A lower bound from overlapping impurity models for an acyclic C₁₄H₁₆ non-Kekulé diradical in the Hubbard model

The molecule is C₁₄H₁₆, with the SMILES [CH2]C(=C)C(=CC(=C)C(=C)C=C)C([CH2])=C. Its 14 carbons, numbered in that order, have one π orbital each, and the 13 bonds are 1–2–3, 4–5–6–7, 8–9, 10–11, 12–13, 2–4, 4–12, 6–8, 8–10 and 12–14. The Hamiltonian is H = −t Σ hᵢⱼ + U Σ nᵢ↑nᵢ↓, where hᵢⱼ = Σσ (c†ᵢσ cⱼσ + h.c.) hops along a bond. Here t = 1 and U = 2, so energies are in units of t.

We bound E₀, the lowest energy of this finite lattice model with 14 π electrons, by writing H as small impurity models plus free electrons.

Bounds are rounded outwards (lower ones down, upper ones up). Gaps and their percentages come from the printed numbers.

The Hückel levels are ±2.253, ±1.959, ±1.414, ±1.232, ±0.630, ±0.413 and 0 (twice), so 14 free electrons leave an open shell, with two in the two orbitals at 0. The best determinant found, with Sᶻ = 1, gives −9.661 and a matrix-product state of bond dimension 320 gives E₀ ≤ −10.497. The difference, 0.836, serves as the correlation energy.

Let P be the spin-summed density matrix of free electrons at a temperature τ. For τ = 0.3, the best of seven tried for single atoms, the chemical potential is 0.00 and the occupations, each rounded from its full value, are over 1.99 (×2), 1.98, 1.97, 1.78, 1.60, 1.00 (×2), 0.40, 0.22, 0.03, 0.02 and under 0.01 (×2). In P, atom i is tied to just one other orbital, its bath fᵢ ∝ Σ Pᵢⱼcⱼ over j ≠ i. Since 2n↑n↓ = (n − 1)² + (n − 1), we take from H, for each atom, the two-orbital piece (nᵢ − 1)² − vΣσ(c†ᵢσfᵢσ + h.c.), with fᵢ normalized. What remains has no interaction, and the lowest energies of all the parts add up to a lower bound, although the fᵢ overlap. A piece's lowest energy is 0.5 − √(0.25 + 4v²). Below, fᵢ is row i of 100P, rounded and without its smallest entries, for the first of the equivalent atoms; v is tuned; and the slack is the piece's mean in the symmetry-averaged trial state less its bound.

atoms | fᵢ ∝ | v | energy ≥ | slack
1, 3, 13, 14 | 62c₂ − 14c₅ − 7c₁₂ + 6c₇ | 0.19 | −0.1281 | 0.099
2, 12 | 62c₁ + 62c₃ + 41c₄ − 7c₁₃ − 7c₁₄ − 6c₆ | 0.95 | −1.4647 | 0.071
4 | 64c₅ + 41c₂ + 41c₁₂ − 18c₇ − 7c₈ + 3c₁₁ | 0.4 | −0.4434 | 0.077
5 | 64c₄ + 51c₆ − 14c₁ − 14c₃ − 14c₁₃ − 14c₁₄ − 12c₉ − 6c₁₀ | 0.32 | −0.3122 | 0.079
6 | 69c₇ + 51c₅ + 40c₈ − 10c₁₁ − 6c₂ − 6c₁₂ | 0.7 | −0.9867 | 0.060
7 | 69c₆ − 19c₉ − 18c₄ − 10c₁₀ + 6c₁ + 6c₃ + 6c₁₃ + 6c₁₄ | 0.16 | −0.0937 | 0.099
8 | 71c₉ + 46c₁₀ + 40c₆ − 7c₄ | 0.61 | −0.8185 | 0.054
9 | 71c₈ − 25c₁₁ − 19c₇ − 12c₅ | 0.2 | −0.1404 | 0.073
10 | 81c₁₁ + 46c₈ − 10c₇ − 6c₅ | 0.54 | −0.6902 | 0.033
11 | 81c₁₀ − 25c₉ − 10c₆ + 3c₄ | 0.34 | −0.3441 | 0.026

The 14 pieces add up to at least −7.271. H's one-body matrix less theirs has eigenvalues e = ±1.0881, ±0.7180, ±0.2725, ±0.1746, ±0.0029, ±0.0009 and 0 (twice), and the remainder is Σ e(n − 1) over those orbitals. With 14 electrons Σ e(n − 1) is at least −4.515, so E₀ ≥ −4.515 − 7.271 = −11.786. The 14 pieces' slacks add up to 1.039, which is 81% of the 1.289 between this and the upper bound.

With P unrounded, τ sets how far the baths reach. A piece can also be a bond with its baths (orthogonalized to it and each other), any one-body terms and tuned shares of U. Each bound is found and verified in about 0.4 s for atoms and 2.1 s for bonds, and gaps are shares of the correlation energy.

τ | neighbours' share of Σ Pᵢⱼ², i ≠ j | E₀ ≥ from 14 atoms | gap | E₀ ≥ from 13 bonds | gap
0.1 | 88% | −12.036 | 184% | −10.822 | 39%
0.2 | 91% | −11.874 | 165% | −10.830 | 40%
0.3 | 94% | −11.764 | 152% | −10.833 | 40%
0.5 | 97% | −11.776 | 153% | −10.811 | 38%
0.7 | 99% | −11.899 | 168% | −10.789 | 35%
1 | 99% | −12.061 | 187% | −10.797 | 36%
2 | 99.9% | −12.291 | 215% | −10.885 | 46%

At τ = 0.7, the 17 connected triples with their baths (up to six orbitals, 71 s) give E₀ ≥ −10.643, a gap of 17%. Without baths, the bounds and gaps are −15.803 (635%) for atoms, −13.790 (394%) for bonds, −12.239 (208%) for triples and −10.983 (58%) for connected sets of four. At best, −10.643 ≤ E₀ ≤ −10.497. At other U, the best of those temperatures give:

U | best determinant | E₀ ≤ | τ | E₀ ≥ from atoms | gap | τ | E₀ ≥ from bonds | gap
1 | −12.592 | −12.857 | 0.2 | −13.470 | 231% | 0.1 | −12.972 | 43%
4 | −5.982 | −7.246 | 1 | −9.137 | 150% | 1 | −7.704 | 36%
8 | −3.183 | −4.167 | 2 | −5.855 | 172% | 2 | −4.582 | 42%